A quantum dot of ten unit cubes in two layers

Layer 1:
· · · · ·
· · A · ·
B C D E F
G · · · ·

Layer 2:
· · H · ·
· · I · ·
· · J · ·
· · · · ·

Layers are stacked along z, with x to the right and y up the page. Bound the lowest eigenvalue λ of the continuum −∇² in the union of A to J, with ψ = 0 on its surface. Where is the coarse lower bound's slack?

Bounds are rounded outwards (lower ones down, upper ones up). Gaps come from the printed bounds.

Enlarging the dot lowers λ, so the enclosing 5×4×2 box gives λ ≥ π²(1/25 + 1/16 + 1/4) ≥ 3.479. The ball of the same volume 10, with a radius just under 1.3366, lies lower too (Faber–Krahn), so λ ≥ π²/1.3366² ≥ 5.524. Along a wall-to-wall chord of length ℓ, the kinetic energy is at least π²/ℓ² per unit probability. Summed over the axis-parallel chords through a point, 1/ℓ² is 1/25 + 1/4 + 1/4 = 27/50 in D; 1/25 + 1/4 + 1 = 129/100 in B; 1/9 + 1/4 + 1 = 49/36 in I and J; 1/4 + 1/4 + 1 = 3/2 in A; 1/25 + 1 + 1 = 51/25 in C, E and F; 1/9 + 1 + 1 = 19/9 in H; and no less in G. So λ ≥ 27π²/50 ≥ 5.329.

A plane section, which costs at least its own lowest level (certified separately), can replace two of the chords. Each cube then pays for its section and for the chord normal to it.

normal | sections and their lower bounds | a cheapest cube | λ ≥
x | ADHIJ 4.69; BG 12.33; C, E, F 19.73 | D: 4.69 + π²/25 | 5.08
y | BCDEFJ 7.97; AI 12.33; G, H 19.73 | J: 7.97 + π²/9 | 9.06
z | ABCDEFG 7.94; HIJ 10.96 | A: 7.94 + π²/4 | 10.40

The inscribed 1×2×2 box ADIJ gives λ ≤ 3π²/2 ≤ 14.81. A better trial state mixes the normalized ground states of three boxes, each extended by zero: u₁ on ADIJ (1×2×2, level 14.81), u₂ on BCDEF (5×1×1, level 20.14) and u₃ on HIJ (1×3×1, level 20.84). Where they overlap, (∫uᵢuⱼ, ∫∇uᵢ·∇uⱼ) is (0.203, 1.09) for u₁u₂; (0.486, 6.54) for u₁u₃. These are rounded to the safe side, and ψ = 10u₁ + 3u₂ + u₃ has ∫ψ² ≥ 131.9 and ∫|∇ψ|² ≤ 1879.3, so λ ≤ 14.25.

Hersch's method gives each shared face its own number p, and adds p∫ψ² over that face to the energy on one side and −p∫ψ² on the other, which changes nothing in total. Each cube then separates into intervals with these Robin coefficients at their ends (∞ at walls), and λ is at least the lowest cube's level. The table gives each interval's two coefficients and its ground state, with rounded constants and coordinates measured within the cube, and adds up the exact levels, each rounded down.

cube | x ends: ground state | y | z | level ≥
A | (∞, ∞): sin(πx) | (−1.1, ∞): sinh(0.553(1−y)) | (∞, 0.2): sin(1.69z) | 9.86 − 0.31 + 2.85 = 12.40
B | (∞, −1.9): sinh(1.80x) | (2.7, ∞): sin(2.41(1−y)) | (∞, ∞): sin(πz) | −3.24 + 5.81 + 9.86 = 12.43
C | (1.9, −2.7): cosh(2.70x + 0.87) | (∞, ∞): sin(πy) | (∞, ∞): sin(πz) | −7.32 + 9.86 + 9.86 = 12.40
D | (2.7, 2.7): cos(1.91x − 0.96) | (∞, 1.1): sin(2.06y) | (∞, 1.3): sin(2.12z) | 3.64 + 4.24 + 4.49 = 12.37
E | (−2.7, 2.7): exp(−2.7x) | (∞, ∞): sin(πy) | (∞, ∞): sin(πz) | −7.29 + 9.86 + 9.86 = 12.43
F | (−2.7, ∞): sinh(2.67(1−x)) | (∞, ∞): sin(πy) | (∞, ∞): sin(πz) | −7.16 + 9.86 + 9.86 = 12.56
G | (∞, ∞): sin(πx) | (∞, −2.7): sinh(2.67y) | (∞, ∞): sin(πz) | 9.86 − 7.16 + 9.86 = 12.56
H | (∞, ∞): sin(πx) | (−2.7, ∞): sinh(2.67(1−y)) | (∞, ∞): sin(πz) | 9.86 − 7.16 + 9.86 = 12.56
I | (∞, ∞): sin(πx) | (−0.5, 2.7): sin(0.695(1−y) + 0.25) | (−0.2, ∞): sin(1.43(1−z)) | 9.86 + 0.48 + 2.05 = 12.39
J | (∞, ∞): sin(πx) | (∞, 0.5): sin(1.84y) | (−1.3, ∞): sinh(0.978(1−z)) | 9.86 + 3.37 − 0.96 = 12.27

Hence λ ≥ 12.27, set by J, which beats the planes' 10.40. Subdividing tightens this. Each row below uses the optimal p on its grid for the lower bound, and Rayleigh–Ritz with piecewise triquadratic functions for the upper one. Graded parts grow as 1:3:5 from both ends.

parts per side | numbers p | functions | lower | upper | gap/upper | time
1 | 10 | 21 | 12.38 | 13.62 | 9.1% | 8 ms
2 equal | 160 | 363 | 12.55 | 13.39 | 6.3% | 30 ms
4 equal | 1600 | 3927 | 12.86 | 13.27 | 3.1% | 0.2 s
4 graded | 1600 | 3927 | 12.98 | 13.25 | 2.0% | 0.3 s
6 graded | 5760 | 14531 | 13.08 | 13.22 | 1.1% | 1.7 s

With undivided cubes, the best p makes all 10 levels equal, and their Lagrange multipliers act as probabilities. On the best trial state the 10 inequalities have a total slack of 13.22 − 12.38 ≈ 0.84. The shares, uncertified, are:

cube | multiplier | trial probability | slack
D | 44.0% | 42.7% | 69.8%
A | 17.6% | 18.8% | 6.1%
J | 16.4% | 18.2% | 5.5%
I | 14.3% | 15.4% | 5.2%
C, E (each) | 3.6% | 2.3% | 6.4%
H | 0.5% | 0.3% | 0.6%
the other three together | <0.1% | <0.1% | <0.1%